Delsarte–Yudin bounds for 24 particles on the sphere S⁴ with the flat-topped repulsion exp(−(r/1.2)³)

N = 24 classical particles lie on the unit sphere in ℝ⁵, and r is the chord between two. The energy E sums exp(−(r/1.2)³) over all 276 pairs, and E₀ is its minimum. Particles may coincide.

Bounds are rounded outwards (lower ones down, upper ones up). Gaps and the slack on the trial come from the printed bounds, and shares of the slack are rounded so that they add up.

Write exp(−(r/1.2)³) as f(t), with t = x·y = 1 − r²/2. The zonal polynomials of S⁴ are P₁ = t, P₂ = (5t² − 1)/4, P₃ = (7t³ − 3t)/4, P₄ = (21t⁴ − 14t² + 1)/8, P₅ = (33t⁵ − 30t³ + 5t)/8, … By the addition theorem, each structure factor S_k = 1 + (1/12) Σ_pairs P_k(t) is a sum of squares. For h = Σ c_k P_k,
E = 288 c₀ − 12 h(1) + Σ_pairs (f − h) + 12 Σ_(k≥1) c_k S_k,
so E₀ ≥ 288 c₀ − 12 h(1) if h ≤ f and c₁, c₂, … ≥ 0. Numerically f = 0.278 + 0.516 P₁ + 0.304 P₂ + 0.0216 P₃ − 0.0622 P₄ − 0.0374 P₅ − 0.0113 P₆ + … The negative P₄ term rules out h = f.

Linear programs find h, and interval arithmetic proves h ≤ f. The dual optimum (uncertified) gives a particle w partners at each contact point t, and its first negative S_k shows the least degree worth trying next.
degree | t (w) with w ≥ 0.01 | f(t) | lower bound | next S_k ≤ −0.002 (k ≤ 20) | seconds
1 | −0.043 (23) | 0.175 | 48.2 | S₂ = −4.7 | 0.06
2 | −1 (2.9), 0.051 (19.3), 1 (0.88) | 0.01, 0.22, 1 | 61.811 | S₃ = −1.7 | 0.03
3 | −1 (2.4), 0 (19.2), 1 (1.4) | 0.01, 0.195, 1 | 61.916 | – | 0.05

The best of 300 descents puts the particles on 10 sites, to within r = 0.02: 4 sites holding 3 and 6 sites holding 2. Pairs of sites lie at t = −0.989 (×5), −0.078 (×6), −0.032 (×8), −0.002 (×12), 0.041 (×8), 0.096 (×6). Its S_k start 0.0075, 0.045, 0.42, 7.0, 0.30, 3.1. Its verified energy gives 61.916 ≤ E₀ ≤ 62.283. Random positions average 76.61, so the correlation energy (the amount that the upper bound saves) is 14.33. Relative to the correlation energy, the gap is 98% at degree 1, 3.3% at 2 and 2.6% at 3.

A short certificate is exactly
h = 0.2565 + 0.485 P₁ + 0.248 P₂ + 0.01 P₃,
with h ≤ f proved on 15 subintervals. It has h(1) = 0.9995 against f(1) = 1, so E₀ ≥ 61.878. Its slack on the trial is 0.405. From unrounded values, the S_k supply 56.2% of that, including S₁ (10.8%), S₂ (32.9%) and S₃ (12.5%). The table shares out the rest, assigning the trial's pairs to the nearest local minimum of f − h.
t | P₁, P₂, P₃ | f | h | pairs | share of slack
−1 | −1, 1, −1 | 0.0098 | 0.0095 | 28 | 11.2%
−0.001 | −0.001, −0.25, 0.001 | 0.1941 | 0.1940 | 230 | 30.4%
1 | 1, 1, 1 | 1.0000 | 0.9995 | 18 | 2.2%

The same h gives E₀ ≥ 0.12825N² − 0.49975N for every N.
N | lower | trial's sites × occupancy | upper
22 | 51.078 | 2×3 + 8×2 | 51.435
23 | 56.350 | 3×3 + 7×2 | 56.765
24 | 61.878 | 4×3 + 6×2 | 62.283
25 | 67.662 | 5×3 + 5×2 | 67.990
26 | 73.703 | 6×3 + 4×2 | 74.085

Must particles come close? If all pairs have r ≥ r₀, h ≤ f is only needed there, and degree 20 gives E ≥ 62.014 for r₀ = 0.1, E ≥ 62.277 for r₀ = 0.2 and E ≥ 62.663 for r₀ = 0.3. The last exceeds the upper bound, so every ground state has a pair with r < 0.3.